Gap of a frustration-free condensate with 5 modes

N bosons with annihilators a, b, c, d, e have the Hamiltonian H/N, where H = B₁†B₁ + B₂†B₂ + B₃†B₃ + B₄†B₄ + B₅†B₅ + B₆†B₆ + B₇†B₇ + B₈†B₈ and
B₁ = a² − 2ab
B₂ = ab − 2b²
B₃ = ad − 2ae
B₄ = ae − 2c²
B₅ = bd − 2be
B₆ = be − c²
B₇ = d² − 2de
B₈ = d² − 4e²
Bound the least nonzero level Δ as N → ∞.

All bounds are rounded outwards (lower ones down, upper ones up). The percentage width comes from the printed bounds.

H is a sum of positive terms hᵢⱼ, one for each pair of particles. On monomials in the creation operators it acts by differentiation, and is an integer matrix. It conserves n(c) + 2n(d) + 2n(e). Two particles: H = [[2,−2,0], [−4,5,−4], [0,−2,8]] on a²,ab,b²; H = [[1,−2,0,0,0], [−2,5,0,0,−4], [0,0,1,−2,0], [0,0,−2,5,−2], [0,−2,0,−1,10]] on ad,ae,bd,be,c²; H = [[4,−2,−8], [−4,4,0], [−8,0,32]] on d²,de,e²; and H = 0 on any other pair. So a pair term has norm at most 34.143.

Upper bounds. A condensate φ on which every B vanishes has zero energy. Move one boson to an eigenvector of the weighted sum of ∇B∇Bᵀ/|φ|². That state is an eigenstate of H/N up to an error of order 1/√N, so each nonzero eigenvalue x is at least Δ. A search for condensates with low x gave these examples. By amplitudes a:b:c:d:e,
2:1:0:0:0 has [[1,−2,0,0,0], [−2,4,0,0,0], [0,0,0,0,0], [0,0,0,1,−2], [0,0,0,−2,5]], x²(x − 5)(x² − 6x + 1) = 0, so Δ ≤ 3 − 2√2 ≤ 0.1716.
0:0:0:2:1 has [[1,0,0,0,0], [0,1,0,0,0], [0,0,0,0,0], [0,0,0,20,−40], [0,0,0,−40,80]]/5, x²(5x − 1)²(x − 20) = 0, so Δ ≤ 1/5.
2:1:4:32:16 has [[261,−10,−256,0,32], [−10,276,−128,0,16], [−256,−128,320,0,−40], [0,0,0,5125,−10250], [32,16,−40,−10250,20505]]/1301, x²(1301x − 281)(1692601x² − 34094006x + 14785625) = 0, so Δ ≤ 0.2160.
2:1:1:2:1 has [[6,−10,−4,0,2], [−10,21,−2,0,1], [−4,−2,20,0,−10], [0,0,0,25,−50], [2,1,−10,−50,105]]/11, x²(11x − 26)(11x² − 151x + 250) = 0, so Δ ≤ 1.926.
2:1:2:8:4 has [[21,−10,−32,0,8], [−10,36,−16,0,4], [−32,−16,80,0,−20], [0,0,0,325,−650], [8,4,−20,−650,1305]]/89, x²(89x − 41)(7921x² − 153614x + 157625) = 0, so Δ ≤ 41/89.

Lower bounds. H² sums products of pair terms that coincide (≥ 0), share one particle (T) or are disjoint (R ≥ 0). If T + tR ≥ κH for n particles and some fixed t, averaging over the n-subsets of N particles gives T + tR(n − 3)/(N − 3) ≥ κH(N − 2)/(n − 2). For large N the left side is at most H², so Δ ≥ κ/(n − 2). For n = 3, κ is the least generalized eigenvalue away from the zero mode. On the worst classes of connected states on which H acts, leaving out repeated spectra:
a²c,abc,b²c: H = [[2,−2,0], [−4,5,−4], [0,−2,8]], T = [[0,0,0], [0,0,0], [0,0,0]], κ² = 0, κ = 0
a²d,a²e,abd,abe,ac²,b²d,b²e,bc²: H = [[4,−4,−2,0,0,0,0,0], [−4,12,0,−2,−4,0,0,0], [−4,0,7,−4,0,−4,0,0], [0,−4,−4,15,−2,0,−4,−4], [0,−4,0,−1,10,0,0,0], [0,0,−2,0,0,10,−4,0], [0,0,0,−2,0,−4,18,−2], [0,0,0,−2,0,0,−2,10]], T = [[18,−40,−8,16,8,0,0,0], [−40,98,16,−40,−24,0,0,8], [−16,32,30,−64,4,−16,32,8], [32,−80,−64,158,−4,32,−80,−32], [8,−24,2,−2,8,0,4,4], [0,0,−8,16,0,42,−88,4], [0,0,16,−40,4,−88,218,−18], [0,8,4,−16,4,4,−18,2]], (κ² − 6κ + 1)(56κ² − 816κ + 521)(41κ³ − 445κ² − 150κ + 536) = 0, κ = −1.204
acd,ace,bcd,bce,c³: H = [[1,−2,0,0,0], [−2,5,0,0,−12], [0,0,1,−2,0], [0,0,−2,5,−6], [0,−2,0,−1,30]], T = [[0,0,0,0,0], [0,16,0,8,−240], [0,0,0,0,0], [0,8,0,4,−120], [0,−40,0,−20,600]], κ³(κ − 20) = 0, κ = 0
ad²,ade,ae²,bd²,bde,be²,c²d,c²e: H = [[6,−4,−8,0,0,0,0,0], [−8,10,−4,0,0,0,−4,0], [−8,−2,42,0,0,0,0,−4], [0,0,0,6,−4,−8,0,0], [0,0,0,−8,10,−4,−2,0], [0,0,0,−8,−2,42,0,−2], [0,−2,0,0,−1,0,10,0], [0,0,−4,0,0,−2,0,10]], T = [[34,−20,−80,0,0,0,8,32], [−40,82,−152,0,0,0,−20,8], [−80,−76,690,0,0,0,8,−148], [0,0,0,34,−20,−80,4,16], [0,0,0,−40,82,−152,−10,4], [0,0,0,−80,−76,690,4,−74], [8,−10,8,4,−5,4,0,0], [32,4,−148,16,2,−74,0,10]], (29κ³ − 661κ² + 2389κ + 4031)(11κ⁴ − 236κ³ + 378κ² + 4736κ + 1583) = 0, κ = −3.320
That proves nothing.
For n = 4, t = 1, κ is the least generalized eigenvalue away from the zero mode. On the worst classes of connected states on which H acts:
a³c,a²bc,ab²c,b³c: H = [[6,−4,0,0], [−12,12,−8,0], [0,−8,18,−12], [0,0,−4,24]], T + R = [[48,−44,24,0], [−132,162,−160,72], [72,−160,282,−348], [0,24,−116,408]], (κ − 5)(2κ − 25)(κ − 20) = 0, κ = 5
the 11 states connected to a³d: (κ² − 12κ + 4)(161κ² − 9612κ + 129924)(815κ³ − 27414κ² + 234508κ − 572976)(1515κ³ − 80804κ² + 1235728κ − 5688576) = 0, κ = 6 − 4√2
the 8 states connected to a²cd: (56κ² − 816κ + 521)(κ² − 26κ + 101)(41κ³ − 1265κ² + 8750κ − 2424) = 0, κ = 0.2890
the 14 states connected to a²d²: κ = −1.255
the 8 states connected to acd²: (29κ³ − 661κ² + 2389κ + 4031)(11κ⁴ − 676κ³ + 13998κ² − 110824κ + 267483) = 0, κ = −1.239
the 11 states connected to ad³: κ = −0.9136
cd³,cd²e,cde²,ce³: H = [[12,−4,−8,0], [−12,12,−4,−24], [−24,−4,40,0], [0,−8,0,96]], T + R = [[120,−32,−112,96], [−96,264,−112,−1728], [−336,−112,672,0], [96,−576,0,6144]], 3κ³ − 270κ² + 5400κ − 28000 = 0, κ = 8.342
That proves nothing.

Lower bounds on Δ as n grows. Knabe's version uses only the n-particle gap ε and the pair term's norm, and the other columns are κ/(n − 2):
n | largest matrix | gap ε of H ≥ | Knabe (ε − 34.143)/(n − 2) | t = 0 | t = 1 | t = 100 | seconds
3 | 8 | 0.1715 | none | fails (≈ −3.3) | fails (≈ −3.3) | fails (≈ −3.3) | 0.03
4 | 14 | 0.3828 | none | fails (≈ −1.3) | fails (≈ −0.63) | fails (≈ −0.62) | 0.05
5 | 20 | 0.5872 | none | fails (≈ −0.56) | fails (≈ −0.35) | fails (≈ −0.11) | 0.06
7 | 40 | 0.9898 | none | fails (≈ −0.30) | fails (≈ −0.10) | 0.0300 | 0.2
10 | 91 | 1.59 | none | fails (≈ −0.13) | 0.0453 | 0.102 | 0.5
15 | 240 | 2.591 | none | fails (≈ −0.0072) | 0.117 | 0.145 | 3

So 0.145 ≤ Δ ≤ 0.1716, a width of 16% of the upper bound. A worst state (uncertified) at n = 15, t = 100 has mean composition 1:<1:10:71:18%, against 80:20:0:0:0% for the best condensate above.